Two strictly correlated electrons in a triple dot

In the continuous plane, the density ρ is a sum of normalized Gaussians ∝ exp(−a|r − R|²) with centres R on the z axis: weight 0.5 with a = 1 at z = 0, weight 1 with a = 1 at z = 2.5 and weight 0.5 with a = 0.5 at z = 5.5. At distance d the two electrons repel with 1/d. V is the least mean repulsion of any plan, a joint distribution of their positions with density ρ.

Bounds on V are rounded outwards (lower ones down, upper ones up). Percentages come from the printed numbers.

Let s be the distance from the z axis. Each electron has ⟨z⟩ = 2.625, a variance of 4.42 in z, and ⟨s²⟩ = 0.625. The mean d² is at most about 4(4.42 + 0.625), which would need a fixed centre of mass. As 1/d is falling and convex in d², V ≥ 0.222, which misses by 19% of V (in percentages, the best upper bound below stands for V). Independent electrons would repel by 0.677 (uncertified).

Putting them on opposite sides of the axis keeps ρ and maximizes d² = (z − z′)² + (s + s′)², which leaves a transport problem in the half-plane of (z, s). On a mesh, a plan that pairs cells gives an upper bound. A bilinear Kantorovich potential with u(r) + u(r′) ≤ 1/d everywhere gives V ≥ ∫ρu. Both allow for the curvature of 1/d, at most 2/d³, inside the cells, and for the density beyond the mesh.
cells | V ≥ | V ≤ | gap/V | time
18×6 | 0.245 | 0.279 | 12% | 0.1 s
30×10 | 0.2691 | 0.2752 | 2.2% | 0.3 s
48×16 | 0.27252 | 0.27440 | 0.69% | 2 s
72×24 | 0.27332 | 0.27407 | 0.27% | 25 s
108×36 | 0.27361 | 0.27393 | 0.12% | 290 s

Moving the dots, with their shapes fixed (72×24 cells):
centres | V ≥ | V ≤
0, 0.625, 1.375 | 0.4761 | 0.4781
0, 1.25, 2.75 | 0.3977 | 0.3991
0, 3.75, 8.25 | 0.2037 | 0.2042

The rest is uncertified, from the finest mesh. For an electron at a given z, the table has the density per unit length, the mean number to its left, its partner's mean position and distance, u on and off the axis, and half the Hartree potential on the axis, which an independent partner would give. Only the potentials' slopes are comparable.
z | per length | number to the left | partner's z | distance | u, s = 0 | u, s = 0.6 | ½v_H
−1 | 0.10 | 0.04 | 2.7 | 3.8 | 0.014 | 0.009 | 0.47
0 | 0.28 | 0.25 | 3.1 | 3.4 | 0.096 | 0.086 | 0.70
1 | 0.16 | 0.48 | 4.2 | 3.5 | 0.175 | 0.167 | 0.73
2 | 0.44 | 0.74 | 5.3 | 3.8 | 0.241 | 0.233 | 1.00
3 | 0.45 | 1.26 | 0.1 | 3.3 | 0.233 | 0.222 | 0.98
4 | 0.12 | 1.52 | 0.9 | 3.5 | 0.147 | 0.140 | 0.64
5 | 0.18 | 1.65 | 1.6 | 3.8 | 0.074 | 0.069 | 0.56
6 | 0.18 | 1.85 | 2.1 | 4.1 | 0.009 | 0.005 | 0.48
7 | 0.06 | 1.97 | 2.4 | 4.8 | −0.045 | −0.047 | 0.34

The plan has a correlation coefficient of −0.33 along the axis and −0.81 across it. Its mean d² is 14.04, against the limit of 20.2, and d has mean 3.713 and spread 0.50. With 0.52 electrons below z = 1.25, both lie on one side of it with probability 0.48; the least possible is 0.48, and independence gives 0.62.